Zero-point energy of HAsF⁻ with the exact kinetic energy

In HAsF⁻, let ρ₁ and ρ₂ be the vectors from the central As to H and F, in units of 1.55 and 1.875 Å, and θ the angle between them. Put uᵢ = 1/|ρᵢ|, zᵢ = 1 − uᵢ and d = cos θ + 0.065. With the commonest isotopes and the centre of mass removed, in cm⁻¹,

H = −6.962∇₁² − 0.2524∇₂² − (0.306∇₁ + 0.253∇₂)² + V₁ + V₂ + (6.962u₁² + 0.2524u₂²)(2750d² + 720d³) + W,
V₁ = 141000z₁² − 63000z₁³ + 100000z₁⁶,
V₂ = 199000z₂² − 357000z₂³ + 40000000z₂⁶,
W = 11000z₁z₂ + 5300z₁u₁d − 12000z₂u₁d.

The potential was fitted to B3LYP/def2-TZVPPD gradients near equilibrium, except for the sixth powers, which were added to keep each Vᵢ above most of its quadratic term. The rounded numbers define H. Bound the lowest of its levels E₀ ≤ E₁ ≤ … with zero angular momentum. All claims are about this model, not about experiment.

Bounds, including any figure marked "at least", are rounded outwards (lower ones down, upper ones up), and the coefficients of inequalities in the safe direction. Gaps and percentages come from the printed bounds.

Three steps lead to a solvable operator below H. The term with the sum of gradients is the central As atom's kinetic energy, which is nonnegative and is dropped. By Sturm's theorem V₁ ≥ 115000z₁² and V₂ ≥ 164000z₂². And completing squares, 11000z₁z₂ ≥ −2200z₁² − 13800z₂², 5300z₁u₁d ≥ −4390z₁² − 230·6.962u₁²d² and −12000z₂u₁d ≥ −22500z₂² − 230·6.962u₁²d²; the bend on the other bond is lowered by the same 460d², to match.

At zero angular momentum ψ depends only on the lengths ρᵢ and on c = cos θ, and on ρ₁ρ₂ψ each −∇ᵢ² acts as −∂²/∂ρᵢ² + uᵢ²L², with L² = −∂_c(1 − c²)∂_c. What is left therefore separates, since both bonds see the same angular operator L² + 2290d² + 720d³. Its lowest levels λ are at least 46.92 and 140.95, as found in Legendre polynomials with the potential among high degrees replaced by its minimum.

Each bond is then a Kratzer problem k(−∂²/∂ρ² + λu²) + Dz², with levels D(1 − g/n²) for g = D/k and n = v + ½ + √(g + λ + ¼), v = 0, 1, …. For As–H, k = 6.962 and D = 115000 − 2200 − 4390 = 108410, so g ≈ 15571.7 and the lowest has n − √g ≈ 0.688860 and an energy of at least 1187.07. For As–F, k = 0.2524 and D = 164000 − 13800 − 22500 = 127700, so g ≈ 505943 and the lowest has n − √g ≈ 0.533157 and an energy of at least 191.22. Adding the two bonds' energies at the same λ, for quanta (v₁, v₂, angular), gives E₀ ≥ 1378.29 from (0, 0, 0), E₁ ≥ 1735.79 from (0, 1, 0), E₂ ≥ 2041.06 from (0, 0, 1) and E₃ ≥ 2091.79 from (0, 2, 0) (100 ms).

That bound on E₀ is 231 under the best upper bound below, or 14% of E₀. In the best trial state below (uncertified), the central atom's kinetic energy accounts for 35 of it, the lowered stretching curves for 110 and the cross terms for 76; the other 10 is gained by relaxing the state.

Now take ρ₁^141.7 exp(−141ρ₁) ρ₂^794.4 exp(−793ρ₂) (1 − cos θ)^28(1 + cos θ)^24 times a polynomial in ρ₁, ρ₂ and cos θ. All integrals are rational multiples of its norm (4.3 s). The Ritz energy ε is an upper bound, and with E₁ ≥ 1735.79 and the variance σ², Temple's lower bound is ε − σ²/(1735.79 − ε), provided that the denominator is positive.

degree | functions | ε | σ² | Temple's bound | gap/E₀
0 | 1 | 1613 | 5562 | 1567 | 2.9%
2 | 10 | 1610 | 1667 | 1596 | 0.87%
4 | 35 | 1609.15 | 27.49 | 1608.93 | 0.014%
6 | 84 | 1609.143 | 2.112 | 1609.125 | 0.0011%
8 | 165 | 1609.1421 | 0.2101 | 1609.1404 | 0.00011%
10 | 286 | 1609.14205 | 0.02755 | 1609.14183 | 1.4×10⁻⁵%

So 1609.14183 ≤ E₀ ≤ 1609.14205 for HAsF⁻. The harmonic frequencies of this H are 1995.8, 761.6 and 499.1, and half their sum, 1628.25, is too high by at least 19. The best state has ⟨z₁⟩ = 0.0119, ⟨z₂⟩ = 0.00256 and ⟨d⟩ = −0.0049, uncertified.

Gaps and ratios use the printed bounds unless stated. Intermediate decimals and uncertified values are each rounded from full precision, but the half sum and the gain from relaxing use the printed ones. The final lower bound is the row of degree 10.